Partition function of an Ising ferromagnet on an antiprism over a 4-gon

Spins σ = ±1 on sites a to h have H = −ΣJσσ′ over 16 bonds.
J = 1: ab, ac, ag, ah, bc, bd, bh, cd, ce, de, df, ef, eg, fg, fh, gh
Bound ln Z at kT = 2.

Bounds are rounded outwards (lower ones down, upper ones up), and the gaps between them come from the printed numbers.

As a trial state, keep only the tree ab, ah, bc, cd, ce, fh, gh. Correlations multiply along it, with t = tanh(1/2) = 0.4621, so the other bonds' J⟨σσ⟩ are: ac via b, t²; ag via h, t²; bd via c, t²; bh via a, t²; de via c, t²; df via cbah, t⁵; ef via cbah, t⁵; eg via cbah, t⁵; fg via h, t². Gibbs–Bogoliubov adds (6t² + 3t⁵)/T to 8 ln 2 + 7 ln cosh(1/2), so ln Z ≥ 7.058. Retuning the tree's correlations gives 8.779, with ab moving most, to 0.99.

If a random tree contains each bond with probability ρ, then H is the mean of tree models with couplings J/ρ, and convexity bounds ln Z from above. With the three trees
ag, bc, bd, bh, df, ef, eg
ac, bc, cd, ce, ef, fg, fh
ab, ac, ah, cd, de, fh, gh
equally likely, ln Z ≤ 8 ln 2 + (11/3) ln cosh(3/2) + (10/3) ln cosh(3/4) ≤ 9.543. Over all 3,528 spanning trees, ρ is the effective resistance: 71/168 on ab, ah, bc, cd, de, ef, fg, gh; 19/42 on ac, ag, bd, bh, ce, df, eg, fh. That gives 9.373.

Any n sites can hold Σρ ≤ n − 1, and within that limit the best ρ evens out |J|/ρ. The densest part is the whole graph, with Σ|J| = 16 for seven tree bonds. So ln Z ≤ 8 ln 2 + 7 ln cosh(8/7) ≤ 9.372, whatever the signs.

Splitting Z by the relative signs of some spins merges them into one, which feels the sum of their fields. Each line bounds one branch's ln Z with its own best ρ, after any constant ΣJσσ′/T among the merged spins.
a = b: field 2c + d + g + 2h; 1/2 + 7 ln 2 + 6 ln cosh(5/4) ≤ 9.167
a = −b: field −d + g; −1/2 + 7 ln 2 + 6 ln cosh(11/12) ≤ 6.584
a = b = e: field 3c + 2d + f + 2g + 2h; 1/2 + 6 ln 2 + 5 ln cosh(3/2) ≤ 8.9361
a = b = −e: field c − f + 2h; 1/2 + 6 ln 2 + 3 ln cosh(1) + 2 ln cosh(3/4) ≤ 6.4768
a = −b = e: field c + f + 2g; −1/2 + 6 ln 2 + 3 ln cosh(1) + 2 ln cosh(3/4) ≤ 5.4768
a = −b = −e: field −c − 2d − f; −1/2 + 6 ln 2 + 3 ln cosh(1) + 2 ln cosh(3/4) ≤ 5.4768
a = b = e = f: field 3c + 3d + 3g + 3h; 1 + 5 ln 2 + 4 ln cosh(7/4) ≤ 8.8122
a = b = e = −f: field 3c + d + g + h; 5 ln 2 + ln cosh(3/2) + ln cosh(1) + 2 ln cosh(3/4) ≤ 5.2715
a = b = −e = f: field c + d + g + 3h; 5 ln 2 + ln cosh(3/2) + ln cosh(1) + 2 ln cosh(3/4) ≤ 5.2715
a = b = −e = −f: field c − d − g + h; 1 + 5 ln 2 + 4 ln cosh(3/4) ≤ 5.4989
a = −b = e = f: field c + d + 3g + h; 5 ln 2 + ln cosh(3/2) + ln cosh(1) + 2 ln cosh(3/4) ≤ 5.2715
a = −b = e = −f: field c − d + g − h; −1 + 5 ln 2 + 4 ln cosh(3/4) ≤ 3.4989
a = −b = −e = f: field −c − d + g + h; −1 + 5 ln 2 + 4 ln cosh(3/4) ≤ 3.4989
a = −b = −e = −f: field −c − 3d − g − h; 5 ln 2 + ln cosh(3/2) + ln cosh(1) + 2 ln cosh(3/4) ≤ 5.2715
The table sums Z over these branches and those of further splits, giving each its own retuned tree for the lower bound. The spins are picked greedily for the upper bound, in an untimed search. Gaps are relative to ln Z − 8 ln 2, which by enumeration is 3.358.
spins merged | ln Z ≥ | ln Z ≤ | gap | time
ab | 8.858 | 9.240 | 11% | 0.07 s
abe | 8.882 | 9.075 | 5.7% | 0.1 s
abef | 8.890 | 8.963 | 2.2% | 0.2 s
abefc | 8.896 | 8.932 | 1.1% | 0.2 s

Of eight rings of 3 bonds, none is frustrated; of ten rings of 4 bonds, none is frustrated. Enumeration gives the levels −16 (×2), −8 (×16), −4 (×56), 0 (×90), … and ln Z = 8.903. Bethe's choice ρ = 1 gives 7.467, which the bounds already show to be too low. At other temperatures, without branching, ln Z is bounded as follows.
T | tree ≥ | exact | reweighted ≤
8 | 5.61 | 5.69 | 5.83
4 | 5.92 | 6.22 | 6.64
1 | 16.69 | 16.70 | 16.77
1/2 | 32.69 | 32.69 | 32.70